Counting the vibrational levels of ¹¹B⁺–¹³²Xe

Let ρ = r/(2.6 Å) > 0 be the scaled separation in ¹¹B⁺–¹³²Xe, and u = 1/ρ. Without rotation, in cm⁻¹,

H = −B d²/dρ² + V, B = 0.2454, V = −3610u⁴ − 8770u⁶ − 32790u⁸ + 77530u¹⁰ − 49520u¹² + 10320u¹⁴.

B belongs to the reduced mass 10.16 daltons. V was fitted to counterpoise-corrected CCSD(T) energies in a diffuse triple-zeta basis from 2.0 to 7.8 Å (rms error 0.9% of the depth), so its coefficients are not the true long-range constants. The rounded numbers define H, whose continuum starts at 0.

Bound the number N of negative eigenvalues, and the scattering length of this model. All claims are about this model, not about experiment.

Bounds on the scattering length, and figures marked "at least" or "at most", are rounded outwards (lower ones down, upper ones up).

The substitution ψ(ρ) = ρφ(u) turns ⟨H⟩/B into ∫(φ′² + qφ²)du, where bound states have φ(0) = 0, and

q = V/(Bu⁴) ≈ −14710 − 35740u² − 133600u⁴ + 315900u⁶ − 201800u⁸ + 42050u¹⁰.

The long tail is now a finite well, since q ≥ 0 beyond u ≈ 1.28046. Bargmann's bound is the integral of u|q| over that well, about 12059.65 + 24017.57 + 98154.82 − 285386.4 + 239092.59 − 68079.43 = 19858.8, so N ≤ 19858.

The curve Au⁶ − Cu⁴ is solvable at zero energy, by u·exp(−√(A/B)u²/2) times Laguerre polynomials, and gains a level each time C/√(AB) passes 3, 7, 11, …. It lies under V for A = 9300 and C = 16330, as 12720 − 18070u² − 32790u⁴ + 77530u⁶ − 49520u⁸ + 10320u¹⁰ ≥ 0. Then C/√(AB) = 341.83, so N ≤ 85.

By Sturm's oscillation theorem, N is the number of nodes of the solution of φ″ = qφ that decays into the repulsive wall; it need not vanish at u = 0. Enclose q between staircases and integrate from a point beyond which q ≥ 0. The higher staircase, started with φ = 0, raises H and can only lose nodes. The lower one, started with φ′ = 0, can only gain them. On 8 steps of 0.17, with the phase 0.17√(−q) of each step in units of π:

u | q at most | phase | nodes so far | q at least | phase | nodes so far
1.36 to 1.19 | 9900 | – | 0 | −8100 | 4.87 | 5
1.19 to 1.02 | −8000 | 4.84 | 5 | −26000 | 8.73 | 14
1.02 to 0.85 | −25900 | 8.71 | 13 | −37900 | 10.53 | 24
0.85 to 0.68 | −36900 | 10.39 | 24 | −39000 | 10.69 | 35
0.68 to 0.51 | −28300 | 9.10 | 33 | −37000 | 10.41 | 45
0.51 to 0.34 | −20100 | 7.67 | 40 | −28400 | 9.12 | 54
0.34 to 0.17 | −15800 | 6.80 | 47 | −20200 | 7.69 | 62
0.17 to 0 | −14700 | 6.56 | 54 | −15900 | 6.82 | 69

These staircases give 54 ≤ N ≤ 69. Once the two counts agree, no level crosses zero between the staircases, and the scattering length −2.6φ′(0)/φ(0) Å lies between theirs. Starting from u = 1.4:

steps | N | scattering length (Å) | time
16 | 57 to 65 | no bound | 60 ms
64 | 60 to 62 | no bound | 200 ms
256 | 60 to 61 | no bound | 20 ms
1024 | 61 | [110, 310] | 80 ms
4096 | 61 | [175, 218] | 300 ms
16384 | 61 | [190, 202] | 1.2 s
65536 | 61 | [194.7, 197.3] | 4.8 s

So ¹¹B⁺–¹³²Xe has exactly 61 vibrational levels in this model. Bargmann's integral is 326 times that, and the solvable curve has 24 too many. The semiclassical count, the integer part of ∫√(−q)du/π + 1/4 = 61.325, is right. Gribakin and Flambaum's estimate of the length is −315.348 tan 60.8249940π = 193.25 Å, which is too low by at least 1.4 Å. Some other isotopes, with 65536 steps:

pair | B | semiclassical | N | scattering length (Å)
¹⁰B⁺–¹²⁹Xe | 0.2684 | 58.65 | 58 | [−151.7, −149.5]
¹⁰B⁺–¹³¹Xe | 0.2681 | 58.68 | 58 | [−192.9, −190.4]
¹¹B⁺–¹²⁹Xe | 0.2459 | 61.26 | 61 | [292.4, 296.0]

Gaps and ratios use the printed bounds unless stated. Intermediate decimals and uncertified values are each rounded from full precision.